How many s, p, d, f and g electrons does Lr⁴³⁺ have?

The lawrencium ion Lr⁴³⁺ has 60 electrons and a fixed nucleus, with H = Σᵢ(−½∇ᵢ² − 103/rᵢ) + W (continuum, nonrelativistic, atomic units), where W sums 1/rᵢⱼ over 1770 pairs. Let n count the electrons with orbital angular momentum l. Bound ⟨n⟩ in an exact ground state, of energy E.

Bounds are rounded outwards (lower ones down, upper ones up). The gap and percentages come from the printed numbers.

The Hartree–Fock determinant [Kr] 4d¹⁰ 4f¹⁴ ¹S gives E ≤ −32583. So for any number t, a lower bound L on H + tn gives, in the ground state, t⟨n⟩ ≥ L − E ≥ L + 32583. Smearing the 60 electrons to Gaussians of width s lowers their repulsion, and their difference from a screening charge (charges q shaped like exp(−r²/a²)) has a positive Coulomb energy. Dropping that square gives Onsager's inequality W ≥ Σᵢu(rᵢ) − D, with u(r) = maxₛ[Σq erf(r/√(a² + s²))/r − 1/(√(2π)s)] and D = ΣΣqq′/√(π(a² + a′²)). That leaves independent electrons, whose lowest levels we add up. At t = 0, (q, a) = (1.7, 0.014), (5.5, 0.039), (16, 0.098), (36.8, 0.25) gives D ≤ 8759.85 (the unrounded sum of self-energies near 82.4, 309, 1042, 2161 and cross terms near 255, 310, 282, 941, 903, 2474). At a few radii, with one term for each Gaussian and the smeared electron's self-energy last, adding the terms as rounded:

r | best s | u(r) | screened charge 103 − ru
0.01 | 0.010 | 100 + 151 + 183 + 166 − 40 = 560 | 97.4
0.02 | 0.013 | 73 + 140 + 180 + 166 − 31 = 528 | 92.4
0.05 | 0.022 | 33.8 + 97.4 + 165.9 + 163.3 − 18.1 = 442.3 | 80.9
0.1 | 0.035 | 17.0 + 54.6 + 132.1 + 156.3 − 11.4 = 348.6 | 68.1
0.2 | 0.059 | 8.5 + 27.5 + 78.9 + 134.2 − 6.8 = 242.3 | 54.5
0.5 | 0.16 | 3.40 + 11.00 + 31.99 + 72.33 − 2.49 = 116.23 | 44.9

Lower bounds on the filled levels of −½∇² − 103/r + u are 1s² −4760.10, 2s² −899.10, 2p⁶ −877.13, 3s² −279.44, 3p⁶ −268.03, 3d¹⁰ −246.23, 4s² −114.96, 4p⁶ −109.37, 4d¹⁰ −98.80, 4f¹⁴ −84.11, so E ≥ −24262.22 − 8759.85 ≥ −33023. That gap, 440 or 1.4% of the upper bound's size, gets divided by t, so t can't be small, while a large t distorts the atom.

The term tn shifts every level of one l by t, so t > 0 bounds the count from below and t < 0 from above. Each time the screening is refitted and the levels are refilled. An l that the determinant leaves empty is only lowered. The table has the best t of a round series, and, if that gives information, a smaller and a larger one.

l | t | L | count
s | 150 | −32010 | ≥ 3.8
s | 300 | −31263 | ≥ 4.4
s | 700 | −29663 | ≥ 4.1
s | −30 | −33277 | ≤ 23.2
s | −70 | −33735 | ≤ 16.5
s | −150 | −35515 | ≤ 19.6
p | 100 | −31500 | ≥ 10.8
p | 200 | −30300 | ≥ 11.4
p | 500 | −28345 | ≥ 8.4
p | −30 | −33582 | ≤ 33.3
p | −70 | −34627 | ≤ 29.2
p | −150 | −37673 | ≤ 34.0
d | 100 | −31585 | ≥ 9.9
d | 200 | −30585 | ≥ 9.9
d | 500 | −30346 | ≥ 4.4
d | −30 | −33623 | ≤ 34.7
d | −70 | −34827 | ≤ 32.1
d | −150 | −37985 | ≤ 36.1
f | 20 | −32743 | ≥ −8.0 (no information)
f | 50 | −32581 | ≥ 0.04
f | 100 | −32581 | ≥ 0.02
f | −20 | −33303 | ≤ 36.0
f | −50 | −33723 | ≤ 22.8
f | −100 | −35057 | ≤ 24.8
g | −20 | −33023 | ≤ 22.0
g | −50 | −33065 | ≤ 9.7
g | −100 | −33986 | ≤ 14.1

With the s levels lowered by 70, (q, a) = (3.6, 0.02), (14.4, 0.072), (32.8, 0.21), (8.9, 0.59) gives D ≤ 8150.46 and, per electron, the lower bounds 1s² −4843.78, 2s² −981.75, 2p⁶ −889.72, 3s² −361.34, 3p⁶ −280.00, 3d¹⁰ −258.40, 4s² −193.38, 5s² −136.18, 4p⁶ −117.85, 6s² −111.18, 4d¹⁰ −107.50, 7s² −98.19, 4f⁸ −93.52, so H + tn ≥ −25584.18 − 8150.46 ≥ −33735. Compared with t = 0, the filling has 2 more in 5s, 2 more in 6s and 2 more in 7s, with 6 fewer in 4f. Hence the s count is ≤ (−33735 + 32583)/(−70) ≤ 16.5.

With the d levels raised by 200, (q, a) = (2.3, 0.016), (7.9, 0.049), (25.8, 0.14), (23.6, 0.36) gives D ≤ 8105.20 and, per electron, the lower bounds 1s² −4777.08, 2s² −914.69, 2p⁶ −893.05, 3s² −291.83, 3p⁶ −280.68, 4s² −123.34, 4p⁶ −117.88, 4f¹⁴ −93.48, 5s² −65.46, 5p⁶ −62.80, 3d¹⁰ −59.58, 5f² −51.57, so H + tn ≥ −22478.92 − 8105.20 ≥ −30585. Compared with t = 0, the filling has 2 more in 5s, 6 more in 5p and 2 more in 5f, with 10 fewer in 4d. Hence the d count is ≥ (−30585 + 32583)/200 ≥ 9.9.

With the f levels lowered by 50, (q, a) = (1.7, 0.014), (5.5, 0.039), (16, 0.098), (36.8, 0.25) gives D ≤ 8759.85 and, per electron, the lower bounds 1s² −4760.10, 2s² −899.10, 2p⁶ −877.13, 3s² −279.44, 3p⁶ −268.03, 3d¹⁰ −246.23, 4f¹⁴ −134.11, 4s² −114.96, 4p⁶ −109.37, 4d¹⁰ −98.80, so H + tn ≥ −24962.22 − 8759.85 ≥ −33723. The filling is that of t = 0. Hence the f count is ≤ (−33723 + 32583)/(−50) ≤ 22.8.

Taking the best rows, and that each count lies between 0 and 60:

l | determinant | certified
s | 2 + 2 + 2 + 2 | 4.4 to 16.5
p | 6 + 6 + 6 | 11.4 to 29.2
d | 10 + 10 | 9.9 to 32.1
f | 14 | 0.04 to 22.8
g | 0 | 0.0 to 9.7

The lower bounds account for 25.74 of the 60 electrons, or 43%. The table shows a positive mean count for s, p, d and f, and leaves that open for g.